Two-electron density-matrix bounds for nitrous acid (HONO) with its H–O1–N–O2 dihedral at 30°, (8e, 7o)

The model geometry is planar Cs, with these bond lengths in Å: N–O1 1.34; N–O2 1.18; O1–H 0.98. Angles: O2–N–O1 114°, H–O1–N 106°. Dihedral: H–O1–N–O2 0°. From there the two halves turn rigidly about N–O1, until the dihedral H–O1–N–O2 is 30°. H is the Coulomb Hamiltonian of 8 electrons in the 7 natural orbitals of a singlet CASSCF/cc-pVDZ solution, with 8 inner orbitals kept full. This finite model is defined by its integrals in double precision, and its lower bounds say nothing about the continuum.

Orbitals (main atomic weights):
1: π(N–O1); O1 2p 88%, N 2p 11%
2: σ(N–O2); O2 2p 51%, N 2p 40%
3: σ(N–O1); O1 2p 55%, N 2p 36%
4: π(N–O2); O2 2p 62%, N 2p 33%
5: π*(N–O2); N 2p 55%, O2 2p 36%
6: σ*(N–O1); N 2p 32%, O1 2p 28%, N 2s 19%
7: σ*(N–O2); N 2p 45%, O2 2p 25%

The determinant Φ with occupations |2222000⟩ lies at −204.6530 hartree. E is H's lowest singlet eigenvalue, in millihartree (mEh) from there, and −E will be called the correlation energy. How closely does each positivity condition bound E, and what does it forbid?

Energy bounds are rounded outwards (lower ones down, upper ones up). The gaps and percentages that follow come from the printed numbers, and are rounded down where marked ≥.

⟨H⟩ is linear in the one- and two-electron density matrices (the moments), so its minimum under conditions that every state obeys is a lower bound, here certified in interval arithmetic. The minimizing moments are called the optimum. With annihilators a, occupations n = a†a and their total N, ⟨B†B⟩ ≥ 0 for any linear combination B of monomials aa (D), a†a† (Q) or a†a (G). For aaa (T1) or a†aa (T2), the three-electron terms cancel in ⟨B†B + BB†⟩ ≥ 0. The moments are spin-invariant, and obey the sum rules ⟨X(N − 8)⟩ = ⟨XS_z⟩ = 0 for X = 1 or a†a. So the 8 electrons form 10 singlet and 18 triplet pairs, and the 6 holes 6 and 9. The 665 distinct moments fill blocks of these sizes.
operators | size
D, Q, spin 0 | 28
D, Q, spin 1 | 21
G, spin 0 | 49
G, spin 1 | 49
T1, spin 1/2 | 112
T1, spin 3/2 | 35
T2, spin 1/2 | 343
T2, spin 3/2 | 147

H couples Φ by V = 191 mEh to a function with occupations |2220200⟩ that lies Δ = 868 above it, so those two alone reach about Δ/2 − √(V² + Δ²/4) = −40. Full CI (490 singlet functions) gives a state Ψ with the leading weights |2222000⟩ 0.931, |2220200⟩ 0.028, |2121101⟩ 0.0083, |2202020⟩ 0.0074, |1212110⟩ 0.0062, |2121110⟩ 0.0030 and occupations 1.989, 1.975, 1.967, 1.928, 0.083, 0.035, 0.024. Ψ proves E ≤ −129.812 and is numerically exact, so a lower bound's gap to that is its own slack. Among cheaper upper bounds, CISD (91 functions) gives −123.0, CISDT (255 functions) gives −125.0 and CISDTQ (420 functions) gives −129.726.

In the ladder, Pauli caps each spin orbital at one electron. An eigenvalue is the least value of a condition's mean square over B with coefficients of norm 1, and the last column has those below −10⁻⁵ of the next two conditions, at each optimum.
conditions | E ≥ | gap | gap over −E | seconds | eigenvalues
D | −5810 | 5680.188 | 4376% | 0.2 | Q −3.0, G −12
D+Pauli | −4741 | 4611.188 | 3552% | 0.3 | Q −1.0, G −6.0
DQ | −499 | 369.188 | 284% | 0.3 | G −0.72, T1 −0.17
DG | −144.84 | 15.028 | 12% | 0.4 | Q −0.041, T1 −0.032
DQG | −137.06 | 7.248 | 5.6% | 0.5 | T1 −0.0061, T2 −0.0081
DQG+T1 | −132.64 | 2.828 | 2.2% | 1 | T2 −0.0013
DQG+T2 | −130.302 | 0.490 | 0.38% | 7.8 | T1 −0.00001
DQG+T1+T2 | −130.301 | 0.489 | 0.38% | 8.5 | –

D alone lets orbital 2 [σ(N–O2)] hold 3.71 electrons, and Pauli closes 19% of the D gap.

The D+Pauli optimum violates Q, for example on orbital 2 [σ(N–O2)]. For B = a†₂↑a†₂↓, B†B = (1−n₂↑)(1−n₂↓) = 1 − n₂↑ − n₂↓ + n₂↑n₂↓ has the mean 0.005 in Ψ, but −0.903 in that optimum. In all, Q closes 92% of the D+Pauli gap. Imposing this inequality alone gives E ≥ −4509, or 5.5% of the gain from Q.

The DQ optimum violates G, for example on orbitals 2 [σ(N–O2)], 4 [π(N–O2)], 5 [π*(N–O2)] and 7 [σ*(N–O2)]. Take B₁ = a†₅↑a₄↑, B₂ = a†₄↓a₅↓ and B₃ = a†₂↑a₇↑.
rounded mean of | Ψ | DQ
B₁†B₁ = n₄↑(1−n₅↑) = n₄↑ − n₄↑n₅↑ | 0.958 | 0.883
B₂†B₂ = (1−n₄↓)n₅↓ = n₅↓ − n₄↓n₅↓ | 0.035 | 0.070
B₃†B₃ = (1−n₂↑)n₇↑ = n₇↑ − n₂↑n₇↑ | 0.008 | 0.068
B₁†B₂ = a†₄↑a₅↑a†₄↓a₅↓ = a†₄↑a†₄↓a₅↓a₅↑ | −0.166 | −0.278
B₁†B₃ = a†₄↑a₅↑a†₂↑a₇↑ = −a†₂↑a†₄↑a₇↑a₅↑ | 0.036 | 0.214
B₂†B₃ = a†₅↓a₄↓a†₂↑a₇↑ = −a†₂↑a†₅↓a₇↑a₄↓ | −0.009 | 0.000
For B = B₁ + 2B₂ − 2B₃, the last column gives ⟨B†B⟩ = 0.883 + 4×0.070 + 4×0.068 − 4×0.278 − 4×0.214 − 8×0.000 = −0.533, against 0.394 in Ψ. In all, G closes 98% of the DQ gap. Imposing this 3×3 block alone gives E ≥ −487, or 3.3% of the gain from G. All of G on these 4 orbitals gives E ≥ −439, or 17% of that gain.

The DG optimum violates Q, for example on orbital 1 [π(N–O1)]. For B = a†₁↑a†₁↓, B†B = (1−n₁↑)(1−n₁↓) = 1 − n₁↑ − n₁↓ + n₁↑n₁↓ has the mean 0.001 in Ψ, but −0.006 in that optimum. In all, Q closes 52% of the DG gap. Imposing this inequality alone gives E ≥ −144.34, or 6.4% of the gain from Q.

The DQG optimum violates T1, for example on orbitals 2 [σ(N–O2)], 6 [σ*(N–O1)] and 7 [σ*(N–O2)]. Take B₁ = a₆↓a₆↑a₂↑ and B₂ = a₇↑a₆↓a₂↑ (braces are anticommutators).
rounded mean of | Ψ | DQG
{B₁†, B₁} = n₂↑n₆↑n₆↓ + (1−n₂↑)(1−n₆↑)(1−n₆↓) = 1 − n₂↑ − n₆↑ − n₆↓ + n₂↑n₆↑ + n₂↑n₆↓ + n₆↑n₆↓ | 0.0159 | 0.0114
{B₂†, B₂} = n₂↑n₆↓n₇↑ + (1−n₂↑)(1−n₆↓)(1−n₇↑) | 0.0041 | 0.0018
{B₁†, B₂} = −[n₂↑n₆↓ − (1−n₂↑)(1−n₆↓)]a†₆↑a₇↑ = (1 − n₂↑ − n₆↓)a†₆↑a₇↑ | 0.0072 | 0.0061
In the last column the cross term's size exceeds the Cauchy–Schwarz limit √(0.0114×0.0018) = 0.0045. For B = B₁ − 2B₂, ⟨B†B + BB†⟩ = 0.0114 + 4×0.0018 − 4×0.0061 = −0.0058, against 0.0035 in Ψ. In all, T1 closes 61% of the DQG gap. Imposing this 2×2 block alone gives E ≥ −137.00, or 1.4% of the gain from T1. All of T1 on these 3 orbitals gives E ≥ −136.90, or 3.6% of that gain.

The DQG optimum violates T2, for example on orbitals 3 [σ(N–O1)], 6 [σ*(N–O1)] and 7 [σ*(N–O2)]. Take B₁ = a†₆↓a₇↑a₃↑ and B₂ = a†₆↓a₆↑a₃↑.
rounded mean of | Ψ | DQG
{B₁†, B₁} = n₃↑(1−n₆↓)n₇↑ + (1−n₃↑)n₆↓(1−n₇↑) = n₆↓ − n₃↑n₆↓ + n₃↑n₇↑ − n₆↓n₇↑ | 0.0159 | 0.0126
{B₂†, B₂} = n₃↑n₆↑(1−n₆↓) + (1−n₃↑)(1−n₆↑)n₆↓ | 0.0041 | 0.0014
{B₁†, B₂} = [n₃↑(1−n₆↓) − (1−n₃↑)n₆↓]a†₇↑a₆↑ = (n₃↑ − n₆↓)a†₇↑a₆↑ | 0.0073 | 0.0060
In the last column the cross term's size exceeds the Cauchy–Schwarz limit √(0.0126×0.0014) = 0.0042. For B = B₁ − 2B₂, ⟨B†B + BB†⟩ = 0.0126 + 4×0.0014 − 4×0.0060 = −0.0058, against 0.0031 in Ψ. In all, T2 closes 93% of the DQG gap. Imposing this 2×2 block alone gives E ≥ −136.88, or 2.7% of the gain from T2. All of T2 on these 3 orbitals gives E ≥ −136.82, or 3.6% of that gain.

The DQG+T1 optimum violates T2, for example on orbitals 1 [π(N–O1)], 4 [π(N–O2)], 5 [π*(N–O2)], 6 [σ*(N–O1)] and 7 [σ*(N–O2)]. Take B₁ = a†₇↓a₇↑a₅↑, B₂ = a†₆↓a₆↑a₅↑, B₃ = a†₄↓a₅↑a₄↑ and B₄ = a†₁↓a₅↑a₁↑.
rounded mean of | Ψ | DQG+T1
{B₁†, B₁} = n₅↑n₇↑(1−n₇↓) + (1−n₅↑)(1−n₇↑)n₇↓ = n₇↓ + n₅↑n₇↑ − n₅↑n₇↓ − n₇↑n₇↓ | 0.00575 | 0.00579
{B₂†, B₂} = n₅↑n₆↑(1−n₆↓) + (1−n₅↑)(1−n₆↑)n₆↓ | 0.00592 | 0.00573
{B₃†, B₃} = n₄↑(1−n₄↓)n₅↑ + (1−n₄↑)n₄↓(1−n₅↑) | 0.00113 | 0.00115
{B₄†, B₄} = n₁↑(1−n₁↓)n₅↑ + (1−n₁↑)n₁↓(1−n₅↑) | 0.00040 | 0.00034
{B₁†, B₂} = [n₅↑ + (1−n₅↑)]a†₆↓a†₇↑a₇↓a₆↑ = a†₆↓a†₇↑a₇↓a₆↑ | −0.00201 | −0.00189
{B₁†, B₃} = −[n₅↑ + (1−n₅↑)]a†₄↓a†₇↑a₇↓a₄↑ = −a†₄↓a†₇↑a₇↓a₄↑ | −0.00125 | −0.00133
{B₁†, B₄} = −[n₅↑ + (1−n₅↑)]a†₁↓a†₇↑a₇↓a₁↑ = −a†₁↓a†₇↑a₇↓a₁↑ | −0.00007 | −0.00010
{B₂†, B₃} = −[n₅↑ + (1−n₅↑)]a†₄↓a†₆↑a₆↓a₄↑ = −a†₄↓a†₆↑a₆↓a₄↑ | −0.00032 | −0.00066
{B₂†, B₄} = −[n₅↑ + (1−n₅↑)]a†₁↓a†₆↑a₆↓a₁↑ = −a†₁↓a†₆↑a₆↓a₁↑ | −0.00053 | −0.00074
{B₃†, B₄} = [n₅↑ + (1−n₅↑)]a†₁↓a†₄↑a₄↓a₁↑ = a†₁↓a†₄↑a₄↓a₁↑ | −0.00016 | −0.00033
For B = B₁ + B₂ + 2B₃ + 3B₄, the last column gives ⟨B†B + BB†⟩ = 0.00579 + 0.00573 + 4×0.00115 + 9×0.00034 − 2×0.00189 − 4×0.00133 − 6×0.00010 − 4×0.00066 − 6×0.00074 − 12×0.00033 = −0.00156, against 0.00397 in Ψ. In all, T2 closes 83% of the DQG+T1 gap. Imposing this 4×4 block alone gains next to nothing. All of T2 on these 5 orbitals gives E ≥ −132.62, or 0.9% of the gain from T2.

The optima's moments, here and above, are uncertified. In this selection, n with no arrow counts both spins, and S is an orbital's spin.
rounded mean of | Ψ | DQG+T1+T2 | DQG+T1 | DQG | DQ
n₁ | 1.989 | 1.989 | 1.988 | 1.986 | 1.903
n₂ | 1.975 | 1.975 | 1.974 | 1.972 | 1.862
n₃ | 1.967 | 1.966 | 1.965 | 1.964 | 1.862
n₄ | 1.928 | 1.928 | 1.925 | 1.921 | 1.859
n₅ | 0.083 | 0.083 | 0.086 | 0.092 | 0.233
n₆ | 0.035 | 0.036 | 0.038 | 0.038 | 0.141
n₇ | 0.024 | 0.024 | 0.025 | 0.026 | 0.140
a†₅↑a†₅↓a₄↓a₄↑ | −0.166 | −0.165 | −0.168 | −0.173 | −0.278
a†₆↑a†₆↓a₃↓a₃↑ | −0.087 | −0.087 | −0.088 | −0.090 | −0.184
a†₇↑a†₇↓a₂↓a₂↑ | −0.050 | −0.050 | −0.049 | −0.055 | −0.136
S₄·S₅ | −0.008 | −0.008 | −0.009 | −0.008 | 0.000
S₂·S₇ | −0.006 | −0.006 | −0.006 | −0.008 | −0.001

So −130.301 ≤ E ≤ −129.812. CISD provably holds at least 123.0/137.06 ≥ 89.7% of the correlation energy by DQG, and 123.0/130.301 ≥ 94.3% by DQG+T1+T2.